Excited levels of a Navarro–Frenk–White halo, bounded by tangent power laws

In the continuum in three dimensions, H = −½∇² + V(r) (ħ = 1, unit mass), with V(r) = −50 ln(1 + r)/r. A level (n,ℓ) has n radial nodes and angular momentum ℓ. Bound (0,5), (1,4), (0,6), (0,8), (3,4), (6,0), (2,8), (0,12) and (0,20), with errors relative to each level's binding energy.

Bounds are rounded outwards (lower ones down, upper ones up). Errors and gaps come from the printed numbers.

Here V′ = 50(ln(1 + r)/r − 1/(1 + r))/r is positive, and V″ = 50(2 + 3r)/(r²(1 + r)²) − 100 ln(1 + r)/r³. If V is a convex function of h(r), each tangent c + a h lies below V and bounds every level from below, by min–max. Concavity gives upper bounds. Any contact radius t is valid. The tables round the best t, and give the tangent's a and c, the level in the potential a h, and the bound that results. Errors are measured from the middle of the node count's intervals, in the last table.

For h = −1/r, rV″ + 2V′ = 50/(1 + r)² is positive, so V is convex in h. Then a = 50(ln(1 + t) − t/(1 + t)) and c = −50/(1 + t). The Coulomb levels give E ≥ c − 0.5a²/N², with N = n + ℓ + 1. This is best where t³V′ = 50t(ln(1 + t) − t/(1 + t)) equals N².
level | N | t | a | c | level of a h | lower | error
(0,5) | 6 | 1.83 | 19.682 | −17.668 | −5.380 | −23.05 | 1.7%
(1,4) | 6 | 1.83 | 19.68 | −17.67 | −5.38 | −23.1 | 5.6%
(0,6) | 7 | 2.1 | 22.70 | −16.129 | −5.258 | −21.39 | 1.5%
(0,8) | 9 | 2.8 | 29.91 | −13.158 | −5.522 | −18.68 | 1.2%
(3,4) | 8 | 2.4 | 25.89 | −14.71 | −5.24 | −20.0 | 11%
(6,0) | 7 | 2.1 | 22.70 | −16.13 | −5.26 | −21.4 | 25%
(2,8) | 11 | 3.4 | 35.444 | −11.364 | −5.191 | −16.56 | 5.5%
(0,12) | 13 | 4.1 | 41.266 | −9.804 | −5.038 | −14.85 | 0.93%
(0,20) | 21 | 7.2 | 61.304 | −6.0976 | −4.2610 | −10.359 | 0.55%

For h = r², rV″ − V′ = 50(3 + 4r)/(r(1 + r)²) − 150 ln(1 + r)/r² is negative, so V is concave in h. Then a = 25(ln(1 + t)/t − 1/(1 + t))/t² and c = 25/(1 + t) − 75 ln(1 + t)/t. The oscillator gives E ≤ c + M√(0.5a), with M = 4n + 2ℓ + 3. This is best where t³V′ = 50t(ln(1 + t) − t/(1 + t)) equals 0.25M².
level | M | t | a | c | level of a h | upper | error
(0,5) | 13 | 1.98 | 1.3768 | −32.971 | 10.786 | −22.18 | 2.1%
(1,4) | 15 | 2.3 | 1.021 | −31.36 | 10.72 | −20.6 | 5.8%
(0,6) | 15 | 2.3 | 1.0211 | −31.356 | 10.718 | −20.63 | 2.1%
(0,8) | 19 | 2.9 | 0.63285 | −28.787 | 10.688 | −18.09 | 1.9%
(3,4) | 23 | 3.6 | 0.3984 | −26.358 | 10.265 | −16.0 | 11%
(6,0) | 27 | 4.3 | 0.2693 | −24.37 | 9.91 | −14.4 | 16%
(2,8) | 27 | 4.3 | 0.2693 | −24.37 | 9.91 | −14.4 | 8.3%
(0,12) | 27 | 4.3 | 0.26928 | −24.371 | 9.907 | −14.46 | 1.7%
(0,20) | 43 | 7.4 | 0.07695 | −18.5937 | 8.4345 | −10.15 | 1.5%

For h = r, V″ = 50(2 + 3r)/(r²(1 + r)²) − 100 ln(1 + r)/r³ is negative, so V is concave in h. Then a = 50(ln(1 + t)/t − 1/(1 + t))/t and c = 50/(1 + t) − 100 ln(1 + t)/t. By scaling, E ≤ c + 0.5ε(2a)^(2/3), where ε is a node-count bound for −∇² + r.
level | ε | t | a | c | level of a h | upper | error
(0,5) | 6.4931 | 1.94 | 5.5604 | −38.581 | 16.175 | −22.40 | 1.2%
(1,4) | 6.9993 | 2.2 | 4.91375 | −37.245 | 16.057 | −21.18 | 3.2%
(0,6) | 7.156 | 2.2 | 4.9137 | −37.245 | 16.416 | −20.82 | 1.2%
(0,8) | 8.3982 | 2.9 | 3.6706 | −34.110 | 15.861 | −18.24 | 1.1%
(3,4) | 9.1684 | 3.3 | 3.173 | −32.57 | 15.71 | −16.8 | 6.9%
(6,0) | 10.041 | 3.8 | 2.6903 | −30.86 | 15.42 | −15.4 | 10%
(2,8) | 10.383 | 4.1 | 2.4548 | −29.934 | 14.997 | −14.93 | 4.9%
(0,12) | 10.645 | 4.2 | 2.3837 | −29.638 | 15.077 | −14.56 | 1.0%
(0,20) | 14.553 | 7.4 | 1.13886 | −22.8075 | 12.5967 | −10.210 | 0.90%

A validated node count gives the true levels. They are shown with the gap between the best bounds above, the uncertified mean radius, and the local power 1 + rV″/V′ there:
level | E between | envelope gap | ⟨r⟩ | power
(0,5) | −22.662 and −22.661 | 2.9% | 1.95 | 0.04
(1,4) | −21.880 and −21.879 | 8.8% | 2.20 | −0.01
(0,6) | −21.066 and −21.065 | 2.7% | 2.26 | −0.02
(0,8) | −18.450 and −18.449 | 2.4% | 2.88 | −0.10
(3,4) | −18.05 and −18.04 | 18% | 3.35 | −0.15
(6,0) | −17.16 and −17.15 | 35% | 3.85 | −0.20
(2,8) | −15.703 and −15.702 | 10% | 4.09 | −0.22
(0,12) | −14.713 and −14.712 | 2.0% | 4.24 | −0.23
(0,20) | −10.3026 and −10.3025 | 1.4% | 7.36 | −0.38

Of the eight steps between these levels in order of energy, the envelopes prove (0,6) < (0,8), (2,8) < (0,12) and (0,12) < (0,20). Convexity in −1/r itself (Baumgartner–Grosse–Martin) puts (1,4) above (0,5), in fact by 0.78. Concavity in r² puts (1,4) below (0,6), in fact by 0.81.